Free energy of the two-species Widom–Rowlinson gas on a two-dimensional net with coordination 2, 4 and 5

The infinite net has sites A, B, C and D in each cell (x,y). The bonds are A–B, A–B(1,0), A–C, A–D, A–D(0,−1), B–D, B–D(−1,0), C–D and their translates, where a bare letter means cell 0. Each site is empty (0, with n = 0) or holds a particle a or b (n = 1). cᵢⱼ is 1 for two particles of different species and otherwise 0. The Boltzmann weight has a factor (1 − cᵢⱼ) for each bond and 3^nᵢ for each site. Z sums these weights on a box of N sites with free boundaries. Bound p = lim (ln Z)/N, which is −βf per site.

Bounds are rounded outwards (lower ones down, upper ones up). Gaps and percentages come from the printed numbers.

Give the states 0, a, b independent probabilities (1/4, 3/4, 0) on every site, which breaks no exclusion. By Gibbs–Bogoliubov, p is at least any state's entropy plus its mean log weight, here 0.5623 + (3/4) ln 3, so p ≥ 1.3862.

Order the sites by y, then x, then letter, and write the weight as a product of one factor W per site, which depends on that site and on a few earlier ones, its shield. Summing over the last site turns its W into a number R(shield), and so on backwards, so each site multiplies Z by between min R and max R. Moving a positive factor from some sites in one W to their translates in another leaves p unchanged, and can make R more even. Each site is numbered 0, and its shield 1, 2, … is the first k of its list, but always includes those before the semicolon, with which it interacts.
A: D(0,−1); D(−1,0), A(−1,0), D(1,−1), D(2,−1), D(3,−1), D(−2,0)
B: A, D(−1,0), A(−1,0); D(1,−1), D(2,−1), D(−2,0), D(3,−1)
C: A; B, D(1,−1), D(−1,0), D(2,−1), D(−2,0), D(3,−1)
D: C, B, A; D(1,−1), D(−1,0), D(2,−1), D(−2,0)
Shield states are listed up to permuting the species. States that break an exclusion within the shield cannot occur, and are left out.

With nothing moved, only the sites that interact with site 0 matter.
A: W = (1 − c₀₁) · 3^n₀, so R(0) = 1 + 2×3 = 7, R(a) = 1 + 3 = 4.
B: With the exclusion already obeyed on 2–3, W = (1 − c₀₁)(1 − c₀₂)(1 − c₀₃) · 3^n₀, so R(000) = 1 + 2×3 = 7, R(a0b) = R(ab0) = R(abb) = 1, and otherwise R = 4.
C: W = (1 − c₀₁) · 3^n₀, so R(0) = 1 + 2×3 = 7, R(a) = 1 + 3 = 4.
D: With the exclusion already obeyed on 1–3 and 2–3, W = (1 − c₀₁)(1 − c₀₂)(1 − c₀₃) · 3^n₀, so R(000) = 1 + 2×3 = 7, R(ab0) = 1, and otherwise R = 4.
Hence 4 × 1 × 4 × 1 ≤ e^(4p) ≤ 7 × 7 × 7 × 7, and 0.693 ≤ p ≤ 1.946.

At k = 1, move factors from 1 of A to 0 of D; 3 of B to 0 of A; 2 of B to 0 of D; 1 of D to 0 of C; 2,3 of B to 0,3 of D and 1,3 of D to 0,1 of C.
A: W = (1 − c₀₁) · (3/2)^n₁, and R = 3 always.
B: With the exclusion already obeyed on 2–3, W = (1 − c₀₁)(1 − c₀₂)(1 − c₀₃) · 3^(n₀ + n₂ − n₂n₃ + n₃), so R(000) = 1 + 2×3 = 7, R(a00) = 1 + 3 = 4, R(a0b) = R(ab0) = R(abb) = 3, and otherwise R = 12.
C: W = (1 − c₀₁) · 3^n₀ · (3/5)^n₀ · 2^(n₀n₁), and R = 1 + 2×9/5 = 23/5 always.
D: With the exclusion already obeyed on 1–3 and 2–3, W = (1 − c₀₁)(1 − c₀₂)(1 − c₀₃) · 3^(n₀n₃) · (2/3)^n₀ · (5/3)^n₁ · (1/2)^(n₁n₃), so R(000) = 1 + 2×2/3 = 7/3, R(00a) = R(0aa) = 1 + 2 = 3, R(0a0) = R(ab0) = 1 + 2/3 = 5/3, R(a00) = R(aa0) = 5/3 + 10/9 = 25/9, R(a0a) = R(aaa) = 5/6 + 5/3 = 5/2.
Hence 3 × 3 × 23/5 × 5/3 ≤ e^(4p) ≤ 3 × 12 × 23/5 × 3, and 1.058 ≤ p ≤ 1.553.

Next, arbitrary moved factors are optimized for each side separately, the lower one by a local search, which tries breaking the symmetry only up to k = 6. The upper bound is then the Markov entropy decomposition, which replaces the entropy per site by that of a site given its shield. Gaps are relative to Δ ≈ 1.41, the midpoint of the best bounds.
k | shield states | p ≥ | p ≤ | gap/Δ | time
1 | 24 | 1.399 | 1.493 | 6.7% | 0.2 s
2 | 29 | 1.399 | 1.463 | 4.5% | 0.2 s
3 | 42 | 1.403 | 1.437 | 2.4% | 0.2 s
4 | 116 | 1.403 | 1.425 | 1.6% | 0.3 s
5 | 329 | 1.403 | 1.420 | 1.2% | 0.8 s
6 | 983 | 1.403 | 1.416 | 0.92% | 7 s
7 | 2,945 | 1.403 | 1.415 | 0.85% | 20 s

The Bethe approximation, 1.4000, lies 0.21% of Δ below the best lower bound. At k = 5, the upper bound is 1.946 with nothing moved, 1.544 with one-site factors, 1.446 with pairs, 1.421 with triples and 1.420 with four-site factors, as with all factors.

The local distribution that attains the k = 7 upper bound has, uncertified, ⟨nᵢ⟩ = 0.696, against 0.750 in the product state. With the weight 3^(nᵢ) changed to w^(nᵢ), w = 9/4 gives p ≤ 1.225 and w = 4 gives p ≤ 1.625. As p is convex in ln w, with slope ⟨nᵢ⟩, chords to p ≥ 1.403 prove 0.61 ≤ ⟨nᵢ⟩ ≤ 0.78, averaged over sites. For the entropy s = p − ⟨nᵢ⟩ ln(3) that means 0.54 ≤ s ≤ 0.75, out of ln 3 = 1.099.